Power iteration with two-sided bounds for the Bose–Hubbard model on a square pyramid

The bonds ⟨ij⟩ are 1–2, 1–4, 1–5, 2–3, 2–5, 3–4, 3–5, 4–5. N bosons have H = −Σ t(bᵢ†bⱼ + bⱼ†bᵢ) + Σ U nᵢ(nᵢ − 1)/2. Enclose the lowest eigenvalue E₀ for
  (a) N = 3; t = 1; U = −1
  (b) N = 3; t = 1; U = 2
  (c) N = 3; t = 2; U = −1

Bounds are rounded outwards (lower ones down, upper ones up). Percentages come from the rounded numbers as printed.

(a) Use the symmetric wavefunction ψ of the N positions, labelled by the sites' occupations. A hop from a site with n bosons then carries a factor n. No off-diagonal element is positive, so by Perron–Frobenius some ground state is nonnegative and has every symmetry. Up to the site permutations (1 2 3 4) and (1 3), the amplitudes (with their weights) are ψ₁ on 30000 (4), ψ₂ on 21000 (24), ψ₃ on 20100 (12), ψ₄ on 20001 (12), ψ₅ on 11100 (24), ψ₆ on 11001 (24), ψ₇ on 10101 (12), ψ₈ on 10002 (12), ψ₉ on 00003 (1). The weight w counts the configurations that share an amplitude, times N!/Π nᵢ!. H is symmetric for the squared norm Σ wψ², and ⟨H⟩ = Σ wψ(Hψ)/Σ wψ². On the amplitudes, H acts as
  (Hψ)₁ = −3ψ₁ − 6ψ₂ − 3ψ₄
  (Hψ)₂ = −ψ₁ − 3ψ₂ − ψ₃ − ψ₄ − 2ψ₅ − 2ψ₆
  (Hψ)₃ = −2ψ₂ − ψ₃ − ψ₄ − 4ψ₅ − 2ψ₇
  (Hψ)₄ = −ψ₁ − 2ψ₂ − ψ₃ − ψ₄ − 4ψ₆ − 2ψ₈
  (Hψ)₅ = −2ψ₂ − 2ψ₃ − 2ψ₅ − 2ψ₆ − ψ₇
  (Hψ)₆ = −2ψ₂ − 2ψ₄ − 2ψ₅ − 2ψ₇ − 2ψ₈
  (Hψ)₇ = −2ψ₃ − 2ψ₅ − 4ψ₆ − 2ψ₈
  (Hψ)₈ = −2ψ₄ − 4ψ₆ − 2ψ₇ − 3ψ₈ − ψ₉
  (Hψ)₉ = −12ψ₈ − 3ψ₉

For any positive ψ, E₀ lies between the least and the greatest ratio Hψ/ψ (Collatz–Wielandt), taken entry by entry. A well-chosen constant minus H amplifies the ground state, at least for the first few steps. Apply −3 − H repeatedly, removing common factors. Each row gives valid bounds, rounded outwards, with the first entry that sets each, and the best are kept:
ψ | Hψ | least ratio | greatest ratio
(1, 1, 1, 1, 1, 1, 1, 1, 1) | (−12, −10, −10, −11, −9, −10, −10, −12, −15) | −15.0000 (ψ₉) | −9.0000 (ψ₅)
(9, 7, 7, 8, 6, 7, 7, 9, 12) | (−93, −71, −67, −84, −61, −74, −72, −97, −144) | −12.0000 (ψ₉) | −9.5714 (ψ₃)
(66, 50, 46, 60, 43, 53, 51, 70, 108) | (−678, −514, −480, −624, −435, −548, −530, −752, −1164) | −10.7778 (ψ₉) | −10.1162 (ψ₅)
(480, 364, 342, 444, 306, 389, 377, 542, 840) | (−4956, −3748, −3492, −4634, −3179, −4066, −3936, −5664, −9024) | −10.7429 (ψ₉) | −10.2105 (ψ₃)
The last ψ has ⟨H⟩ = −204811200/19685988 ≤ −10.4039.

Hence −10.7429 ≤ E₀ ≤ −10.4039, a gap of 4.6% of the trial energy's depth below the best unsymmetrized configuration (at −3). Numerically (uncertified) E₀ ≈ −10.4060, so the lower bound has over 99% of the slack.

(b) Now
  (Hψ)₁ = 6ψ₁ − 6ψ₂ − 3ψ₄
  (Hψ)₂ = −ψ₁ − ψ₃ − ψ₄ − 2ψ₅ − 2ψ₆
  (Hψ)₃ = −2ψ₂ + 2ψ₃ − ψ₄ − 4ψ₅ − 2ψ₇
  (Hψ)₄ = −ψ₁ − 2ψ₂ − ψ₃ + 2ψ₄ − 4ψ₆ − 2ψ₈
  (Hψ)₅ = −2ψ₂ − 2ψ₃ − 2ψ₅ − 2ψ₆ − ψ₇
  (Hψ)₆ = −2ψ₂ − 2ψ₄ − 2ψ₅ − 2ψ₇ − 2ψ₈
  (Hψ)₇ = −2ψ₃ − 2ψ₅ − 4ψ₆ − 2ψ₈
  (Hψ)₈ = −2ψ₄ − 4ψ₆ − 2ψ₇ − ψ₉
  (Hψ)₉ = −12ψ₈ + 6ψ₉

Apply 4 − H repeatedly:
ψ | Hψ | least ratio | greatest ratio
(1, 1, 1, 1, 1, 1, 1, 1, 1) | (−3, −7, −7, −8, −9, −10, −10, −9, −6) | −10.0000 (ψ₆) | −3.0000 (ψ₁)
(7, 11, 11, 12, 13, 14, 14, 13, 10) | (−60, −84, −92, −98, −112, −126, −130, −118, −96) | −9.6000 (ψ₉) | −7.6363 (ψ₂)
(44, 64, 68, 73, 82, 91, 93, 85, 68) | (−339, −531, −579, −628, −703, −794, −834, −764, −612) | −9.0000 (ψ₉) | −7.7045 (ψ₁)
The last ψ has ⟨H⟩ = (−59664 − 815616 − 472464 − 550128 − 1383504 − 1734096 − 930744 − 779280 − 41616)/(7744 + 98304 + 55488 + 63948 + 161376 + 198744 + 103788 + 86700 + 4624) ≤ −8.6678.

Hence −9 ≤ E₀ ≤ −8.6678, a gap of 3.8% of the trial energy's depth below the best unsymmetrized configuration (at 0). Numerically E₀ ≈ −8.6765, so the lower bound has 97% of the slack.

(c) Now
  (Hψ)₁ = −3ψ₁ − 12ψ₂ − 6ψ₄
  (Hψ)₂ = −2ψ₁ − 5ψ₂ − 2ψ₃ − 2ψ₄ − 4ψ₅ − 4ψ₆
  (Hψ)₃ = −4ψ₂ − ψ₃ − 2ψ₄ − 8ψ₅ − 4ψ₇
  (Hψ)₄ = −2ψ₁ − 4ψ₂ − 2ψ₃ − ψ₄ − 8ψ₆ − 4ψ₈
  (Hψ)₅ = −4ψ₂ − 4ψ₃ − 4ψ₅ − 4ψ₆ − 2ψ₇
  (Hψ)₆ = −4ψ₂ − 4ψ₄ − 4ψ₅ − 4ψ₇ − 4ψ₈
  (Hψ)₇ = −4ψ₃ − 4ψ₅ − 8ψ₆ − 4ψ₈
  (Hψ)₈ = −4ψ₄ − 8ψ₆ − 4ψ₇ − 5ψ₈ − 2ψ₉
  (Hψ)₉ = −24ψ₈ − 3ψ₉

Apply −5 − H repeatedly:
ψ | Hψ | least ratio | greatest ratio
(1, 1, 1, 1, 1, 1, 1, 1, 1) | (−21, −19, −19, −21, −18, −20, −20, −23, −27) | −27.0000 (ψ₉) | −18.0000 (ψ₅)
(16, 14, 14, 16, 13, 15, 15, 18, 22) | (−312, −274, −266, −324, −254, −304, −300, −378, −498) | −22.6364 (ψ₉) | −19.0000 (ψ₃)
(232, 204, 196, 244, 189, 229, 225, 288, 388) | (−4608, −4036, −3912, −4900, −3722, −4600, −4524, −5924, −8076) | −20.8145 (ψ₉) | −19.6931 (ψ₅)
The last ψ has ⟨H⟩ = −125570928/6258764 ≤ −20.0632.

Hence −20.8145 ≤ E₀ ≤ −20.0632, a gap of 4.4% of the trial energy's depth below the best unsymmetrized configuration (at −3). Numerically E₀ ≈ −20.0734, so the lower bound has 99% of the slack.